Ground-state bootstrap of a Kerr oscillator with one-photon driving

A bosonic mode a has, with no cut-off on the number of quanta,
  H = a†²a² − a†a − 0.5(a† + a).
Bound its lowest eigenvalue E₀ on both sides.

Bounds, including derived ones, are rounded outwards (lower ones down, upper ones up). Widths and growth factors come from the printed numbers, and keep two significant digits.

Means are taken in a ground state, averaged over complex conjugation, so they are real. The equation of motion is
  [a, H] = 2a†a² − a − 0.5
For y(m, n) = ⟨a†ᵐaⁿ⟩, stationarity is the recursion
  2(m − n) y(m + 1, n + 1) + (m − n)(m + n − 2) y(m, n) + 0.5n y(m, n − 1) − 0.5m y(m − 1, n) = 0
Some of its first cases, as ⟨[O, H]⟩ = 0, are
  O = a: 2⟨a†a²⟩ − ⟨a⟩ − 0.5 = 0
  O = a²: 4⟨a†a³⟩ − ⟨a⟩ = 0
  O = a†a²: 2⟨a†²a³⟩ + ⟨a†a²⟩ + 0.5⟨a²⟩ − ⟨a†a⟩ = 0
  O = a³: 6⟨a†a⁴⟩ + 3⟨a³⟩ − 1.5⟨a²⟩ = 0
No operator lowers the ground energy, so ⟨O†[H, O]⟩ ≥ 0:
  O = a: −2⟨a†²a²⟩ + ⟨a†a⟩ + 0.5⟨a⟩ ≥ 0
  O = a†: 2⟨a†²a²⟩ + 3⟨a†a⟩ − 0.5⟨a⟩ − 1 ≥ 0
  O = a†a: 0.5⟨a⟩ ≥ 0
  O = a²: −4⟨a†³a³⟩ + ⟨a†a²⟩ ≥ 0
  O = a†²: 4⟨a†³a³⟩ + 24⟨a†²a²⟩ − ⟨a†a²⟩ + 24⟨a†a⟩ − 2⟨a⟩ ≥ 0

For a short certificate, H equals −1.55 + v†Gv, where the positive pivots of G's Gaussian elimination show that it is a sum of squares:
  v = (a², a†a, a, a†, 1), G = [0.1961, 0, −0.1719, 0, 0.0844; 0, 0.8039, 0.3615, −0.1896, −1.083; −0.1719, 0.3615, 0.31634, −0.0844, −0.5643; 0, −0.1896, −0.0844, 0.04576, 0.2539; 0.0844, −1.083, −0.5643, 0.2539, 1.50424], pivots ≈ 0.20, 0.80, 0.0031, 8.0×10⁻⁴, 0.0049
So E₀ ≥ −1.55.

By themselves, squares O†O with O above degree 2 add nothing, since their leading terms can't cancel. They count in the rows that impose both ⟨O†O⟩ ≥ 0 and ⟨O†[H, O]⟩ ≥ 0. The table has the least and greatest ⟨H⟩ that the constraints allow, for all O up to a degree, from exactly checked semidefinite duals. The width between them is relative to 0.476, the best upper bound's gain over the best coherent state, whose energy is about −1.055.

constraints | free moments | lower | upper | width | seconds
squares only | 8 | −1.5347 | none | — | 0.02
both, degree 2 | 7 | −1.5344 | −0.910 | 1.3 | 0.02
both, degree 3 | 10 | −1.53066069 | −1.53066033 | 7.6×10⁻⁷ | 0.03

A trial state with 70 oscillator states gives E₀ ≤ −1.53066057. With constraints left out at degree 3, each bound's distance from the opposite end of the best interval, [−1.53066069, −1.53066057], grows by the factor in brackets:

restriction | lower | upper
O above degree 2 only annihilates | −1.5321 (×12000) | −1.513 (×49000)
O above degree 2 has at most one creation operator | −1.5319 (×10000) | −1.518 (×35000)
⟨O†[H, O]⟩ ≥ 0 only to degree 2, stationarity kept | −1.53089 (×1900) | −1.519 (×32000)
⟨O†O⟩ only to degree 2 | −1.5323 (×14000) | −1.502 (×80000)

With ⟨H⟩ at most the trial state's energy, the constraints bound other means, beside uncertified values.

mean of | certified at degree 3 | an optimum with squares only
a†a | [1.13279, 1.13280] | 1.15
a†²a² | [0.43485, 0.43486] | 0.45
a† + a | [1.66544, 1.66545] | 1.67
a†² + a² | [0.73353, 0.73354] | 0.70

The best coherent state, rounded to a = 0.9, gives E₀ ≤ −1.053. On the Fock states |0⟩, |1⟩, |2⟩, |3⟩,
  H = [0, −0.5, 0, 0; −0.5, −1, −0.5√2, 0; 0, −0.5√2, 0, −0.5√3; 0, 0, −0.5√3, 3],
and the vector (0.33, 1, 0.52, 0.1) gives E₀ ≤ −1.52987. The ratio ⟨a†²a²⟩/⟨a†a⟩² is in [0.3388, 0.3389], so the number distribution is narrower than Poisson's.